Local energies for the Ising model in a tilted field on a triangle with a tail

The bonds ⟨ij⟩ are 1–2, 1–3, 2–3, 3–4. With Pauli matrices, H = Σ J ZᵢZⱼ − Σ h Xᵢ − Σ b Zᵢ. Enclose the lowest eigenvalue E₀ for
  (a) J = −2 on 1–2 and −1 elsewhere; h = 3; b = 1
  (b) J = 2; h = 4; b = 1

Bounds are rounded outwards (lower ones down, upper ones up). Percentages come from the rounded numbers as printed.

(a) No off-diagonal element is positive, so by Perron–Frobenius some ground state is nonnegative and has every symmetry. Up to the site permutation (1 2), the amplitudes (with their weights) are ψ₁ on ↑↑↑↑ (1), ψ₂ on ↓↑↑↑ (2), ψ₃ on ↑↑↓↑ (1), ψ₄ on ↑↑↑↓ (1), ψ₅ on ↓↓↑↑ (1), ψ₆ on ↓↑↓↑ (2), ψ₇ on ↓↑↑↓ (2), ψ₈ on ↑↑↓↓ (1), ψ₉ on ↓↓↓↑ (1), ψ₁₀ on ↓↓↑↓ (1), ψ₁₁ on ↓↑↓↓ (2), ψ₁₂ on ↓↓↓↓ (1). The weight w counts the configurations that share an amplitude. H is symmetric for the squared norm Σ wψ², and ⟨H⟩ = Σ wψ(Hψ)/Σ wψ². On the amplitudes, H acts as
  (Hψ)₁ = −9ψ₁ − 6ψ₂ − 3ψ₃ − 3ψ₄
  (Hψ)₂ = −3ψ₁ − ψ₂ − 3ψ₅ − 3ψ₆ − 3ψ₇
  (Hψ)₃ = −3ψ₁ − ψ₃ − 6ψ₆ − 3ψ₈
  (Hψ)₄ = −3ψ₁ − 5ψ₄ − 6ψ₇ − 3ψ₈
  (Hψ)₅ = −6ψ₂ − ψ₅ − 3ψ₉ − 3ψ₁₀
  (Hψ)₆ = −3ψ₂ − 3ψ₃ + 3ψ₆ − 3ψ₉ − 3ψ₁₁
  (Hψ)₇ = −3ψ₂ − 3ψ₄ + 3ψ₇ − 3ψ₁₀ − 3ψ₁₁
  (Hψ)₈ = −3ψ₃ − 3ψ₄ − ψ₈ − 6ψ₁₁
  (Hψ)₉ = −3ψ₅ − 6ψ₆ − ψ₉ − 3ψ₁₂
  (Hψ)₁₀ = −3ψ₅ − 6ψ₇ + 3ψ₁₀ − 3ψ₁₂
  (Hψ)₁₁ = −3ψ₆ − 3ψ₇ − 3ψ₈ + 3ψ₁₁ − 3ψ₁₂
  (Hψ)₁₂ = −3ψ₉ − 3ψ₁₀ − 6ψ₁₁ − ψ₁₂
The row sums are −21, −13, −13, −17, −13, −9, −9, −13, −13, −9, −9, −13, so E₀ ≥ −21 (Gershgorin).

For any positive ψ, the lowest level is a weighted average of the entry-by-entry ratios Hψ/ψ, as the overlap of ψ with that nonnegative ground state shows. So the least ratio is a lower bound (Barta), while ⟨H⟩ is an upper bound. ψ = (6, 3, 3, 4, 3, 2, 2, 3, 2, 2, 2, 2) gives Hψ = (−93, −42, −42, −59, −33, −24, −27, −36, −29, −21, −21, −26), with ratios −15.5, −14, −14, −14.75, −11, −12, −13.5, −12, −14.5, −10.5, −10.5, −13. The least gives E₀ ≥ −31/2 = −15.5, and ⟨H⟩ = (−558 − 252 − 126 − 236 − 99 − 96 − 108 − 108 − 58 − 42 − 84 − 52)/(36 + 18 + 9 + 16 + 9 + 8 + 8 + 9 + 4 + 4 + 8 + 4) = −1819/133 ≤ −13.6766.

ψ = (17, 7, 7, 10, 5, 4, 4, 6, 4, 3, 3, 3) gives Hψ = (−246, −97, −100, −143, −68, −51, −57, −75, −52, −39, −42, −42), with ratios of about −14.47, −13.86, −14.29, −14.3, −13.6, −12.75, −14.25, −12.5, −13, −13, −14, −14. The least gives E₀ ≥ −246/17 ≥ −14.4706, and ⟨H⟩ = (−4182 − 1358 − 700 − 1430 − 340 − 408 − 456 − 450 − 208 − 117 − 252 − 126)/(289 + 98 + 49 + 100 + 25 + 32 + 32 + 36 + 16 + 9 + 18 + 9) ≤ −14.0631.

Hence −14.4706 ≤ E₀ ≤ −14.0631, a gap of 8.0% of the trial energy's depth below the best unsymmetrized configuration (at −9). Numerically (uncertified) E₀ ≈ −14.1040, so the lower bound has 90% of the slack.

(b) Now
  (Hψ)₁ = 4ψ₁ − 8ψ₂ − 4ψ₃ − 4ψ₄
  (Hψ)₂ = −4ψ₁ − 2ψ₂ − 4ψ₅ − 4ψ₆ − 4ψ₇
  (Hψ)₃ = −4ψ₁ − 6ψ₃ − 8ψ₆ − 4ψ₈
  (Hψ)₄ = −4ψ₁ + 2ψ₄ − 8ψ₇ − 4ψ₈
  (Hψ)₅ = −8ψ₂ − 4ψ₉ − 4ψ₁₀
  (Hψ)₆ = −4ψ₂ − 4ψ₃ − 4ψ₆ − 4ψ₉ − 4ψ₁₁
  (Hψ)₇ = −4ψ₂ − 4ψ₄ − 4ψ₇ − 4ψ₁₀ − 4ψ₁₁
  (Hψ)₈ = −4ψ₃ − 4ψ₄ − 8ψ₁₁
  (Hψ)₉ = −4ψ₅ − 8ψ₆ + 6ψ₉ − 4ψ₁₂
  (Hψ)₁₀ = −4ψ₅ − 8ψ₇ − 2ψ₁₀ − 4ψ₁₂
  (Hψ)₁₁ = −4ψ₆ − 4ψ₇ − 4ψ₈ + 2ψ₁₁ − 4ψ₁₂
  (Hψ)₁₂ = −4ψ₉ − 4ψ₁₀ − 8ψ₁₁ + 12ψ₁₂
The row sums are −12, −18, −22, −14, −16, −20, −20, −16, −10, −18, −14, −4, so E₀ ≥ −22.

ψ = (4, 5, 6, 4, 4, 5, 5, 4, 3, 4, 4, 2) gives Hψ = (−64, −82, −108, −64, −68, −92, −88, −72, −46, −72, −56, −36), with ratios of about −16, −16.4, −18, −16, −17, −18.4, −17.6, −18, −15.33, −18, −14, −18. The least gives E₀ ≥ −92/5 = −18.4, and ⟨H⟩ = (−256 − 820 − 648 − 256 − 272 − 920 − 880 − 288 − 138 − 288 − 448 − 72)/(16 + 50 + 36 + 16 + 16 + 50 + 50 + 16 + 9 + 16 + 32 + 4) = −5286/311 ≤ −16.9967.

ψ = (12, 14, 20, 11, 12, 16, 14, 12, 9, 12, 10, 6) gives Hψ = (−188, −244, −344, −186, −196, −276, −244, −204, −146, −208, −172, −92), with ratios of about −15.67, −17.43, −17.2, −16.91, −16.33, −17.25, −17.43, −17, −16.22, −17.33, −17.2, −15.33. The least gives E₀ ≥ −122/7 ≥ −17.4286, and ⟨H⟩ = (−2256 − 6832 − 6880 − 2046 − 2352 − 8832 − 6832 − 2448 − 1314 − 2496 − 3440 − 552)/(144 + 392 + 400 + 121 + 144 + 512 + 392 + 144 + 81 + 144 + 200 + 36) = −4628/271 ≤ −17.0774.

Hence −17.4286 ≤ E₀ ≤ −17.0774, a gap of 3.2% of the trial energy's depth below the best unsymmetrized configuration (at −6). Numerically E₀ ≈ −17.0896, so the lower bound has 97% of the slack.